A characteristic polynomial for two electrons on a star with three arms

The bonds ⟨ij⟩ are 1–2, 1–3, 1–4. An up and a down electron hop with amplitude −t, and have energy U on the same site and V on bonded sites. Enclose the lowest eigenvalue E₀ for
  (a) t = 1; U = −8; V = 1
  (b) t = 1; U = 12; V = −1
  (c) t = 1; U = 8; V = −2
  (d) t = 1; U = −4; V = −2

Bounds are rounded outwards (lower ones down, upper ones up). Percentages come from the rounded numbers as printed.

(a) Let ψ depend on the particles' sites, in the order named. No off-diagonal element is positive, so by Perron–Frobenius some ground state is nonnegative and has every symmetry. Up to the site permutations (2 3 4) and (2 3), and exchanging the electrons, the amplitudes (with their weights) are ψ₁ on [1,1] (1), ψ₂ on [1,2] (6), ψ₃ on [2,2] (3), ψ₄ on [2,3] (6). The weight w counts the configurations that share an amplitude. H is symmetric for the squared norm Σ wψ², and ⟨H⟩ = Σ wψ(Hψ)/Σ wψ². On the amplitudes, H acts as
  (Hψ)₁ = −8ψ₁ − 6ψ₂
  (Hψ)₂ = −ψ₁ + ψ₂ − ψ₃ − 2ψ₄
  (Hψ)₃ = −2ψ₂ − 8ψ₃
  (Hψ)₄ = −2ψ₂
The sums of the principal minors, size by size, are −8 + 1 − 8 = −15; −14 + 64 − 10 − 4 = 36; 128 + 32 + 32 = 192; −256. So q(x) = det(x − H) = x⁴ + 15x³ + 36x² − 192x − 256 = (x + 8)(x³ + 7x² − 20x − 32).

Expand about a whole number just below the spectrum: q(−9 + u) = u⁴ − 21u³ + 117u² − 111u + 14. The roots u are real because H is Hermitian, and positive because the signs alternate. With cₖ the coefficient of uᵏ, Σ 1/u = −c₁/c₀ and Σ 1/u² = (c₁² − 2c₀c₂)/c₀², and each sum exceeds the term of the lowest root. Σ 1/u = 111/14 gives E₀ ≥ −8.8739 (Newton's step), and Σ 1/u² = (111² − 2·14·117)/14² gives E₀ ≥ −9 + 14/√9045 ≥ −8.8528. The quotient of the sums is a weighted mean of the roots, so E₀ ≤ −9 + 111·14/9045 ≤ −8.8281. The trial state ψ = (7, 1, 2, 0) has Hψ = (−62, −8, −18, −2) and ⟨H⟩ = (−434 − 48 − 108)/(49 + 6 + 12) = −590/67 ≤ −8.8059.

Hence −8.8528 ≤ E₀ ≤ −8.8281, a gap of 3.0% of the upper bound's depth below the best unsymmetrized configuration (at −8). Numerically (uncertified) E₀ ≈ −8.8511, so the upper bound has 93% of the slack.

(b) Now
  (Hψ)₁ = 12ψ₁ − 6ψ₂
  (Hψ)₂ = −ψ₁ − ψ₂ − ψ₃ − 2ψ₄
  (Hψ)₃ = −2ψ₂ + 12ψ₃
  (Hψ)₄ = −2ψ₂
The minors add to 12 − 1 + 12 = 23; −18 + 144 − 14 − 4 = 108; −240 − 48 − 48 = −336; −576. So q(x) = x⁴ − 23x³ + 108x² + 336x − 576 = (x − 12)(x³ − 11x² − 24x + 48).

Now q(−3 + u) = u⁴ − 35u³ + 369u² − 1041u + 90. Σ 1/u = 347/30 gives E₀ ≥ −2.9136, and Σ 1/u² = (1041² − 2·90·369)/90² gives E₀ ≥ −3 + 90/√1017261 ≥ −2.9108. Their quotient gives E₀ ≤ −3 + 1041·90/1017261 ≤ −2.9078. The trial state ψ = (3, 7, 1, 5) has Hψ = (−6, −21, −2, −14) and ⟨H⟩ = (−18 − 882 − 6 − 420)/(9 + 294 + 3 + 150) = −221/76 ≤ −2.9078.

Hence −2.9108 ≤ E₀ ≤ −2.9078, a gap of 0.16% of the upper bound's depth below the best unsymmetrized configuration (at −1). Numerically E₀ ≈ −2.91074, so the upper bound has 98% of the slack.

(c) Now
  (Hψ)₁ = 8ψ₁ − 6ψ₂
  (Hψ)₂ = −ψ₁ − 2ψ₂ − ψ₃ − 2ψ₄
  (Hψ)₃ = −2ψ₂ + 8ψ₃
  (Hψ)₄ = −2ψ₂
The minors add to 8 − 2 + 8 = 14; −22 + 64 − 18 − 4 = 20; −192 − 32 − 32 = −256; −256. So q(x) = x⁴ − 14x³ + 20x² + 256x − 256 = (x − 8)(x³ − 6x² − 28x + 32).

Now q(−4 + u) = u⁴ − 30u³ + 284u² − 832u + 192. Σ 1/u = 13/3 gives E₀ ≥ −3.7693, and Σ 1/u² = (832² − 2·192·284)/192² gives E₀ ≥ −4 + 192/√583168 ≥ −3.7486. Their quotient gives E₀ ≤ −4 + 832·192/583168 ≤ −3.7260. The trial state ψ = (3, 6, 1, 3) has Hψ = (−12, −22, −4, −12) and ⟨H⟩ = (−36 − 792 − 12 − 216)/(9 + 216 + 3 + 54) = −176/47 ≤ −3.7446.

Hence −3.7486 ≤ E₀ ≤ −3.7446, a gap of 0.23% of the trial energy's depth below the best unsymmetrized configuration (at −2). Numerically E₀ ≈ −3.74815, so the upper bound has 89% of the slack.

(d) Now
  (Hψ)₁ = −4ψ₁ − 6ψ₂
  (Hψ)₂ = −ψ₁ − 2ψ₂ − ψ₃ − 2ψ₄
  (Hψ)₃ = −2ψ₂ − 4ψ₃
  (Hψ)₄ = −2ψ₂
The minors add to −4 − 2 − 4 = −10; 2 + 16 + 6 − 4 = 20; 16 + 16 = 32; −64. So q(x) = x⁴ + 10x³ + 20x² − 32x − 64 = (x + 4)(x³ + 6x² − 4x − 16).

Now q(−7 + u) = u⁴ − 18u³ + 104u² − 214u + 111. Σ 1/u = 214/111 gives E₀ ≥ −6.4814, and Σ 1/u² = (214² − 2·111·104)/111² gives E₀ ≥ −7 + 111/√22708 ≥ −6.2634. Their quotient gives E₀ ≤ −7 + 214·111/22708 ≤ −5.9539. The trial state ψ = (8, 3, 3, 1) has Hψ = (−50, −19, −18, −6) and ⟨H⟩ = (−400 − 342 − 162 − 36)/(64 + 54 + 27 + 6) = −940/151 ≤ −6.2251.

Hence −6.2634 ≤ E₀ ≤ −6.2251, a gap of 1.7% of the trial energy's depth below the best unsymmetrized configuration (at −4). Numerically E₀ ≈ −6.2298, so the lower bound has 88% of the slack.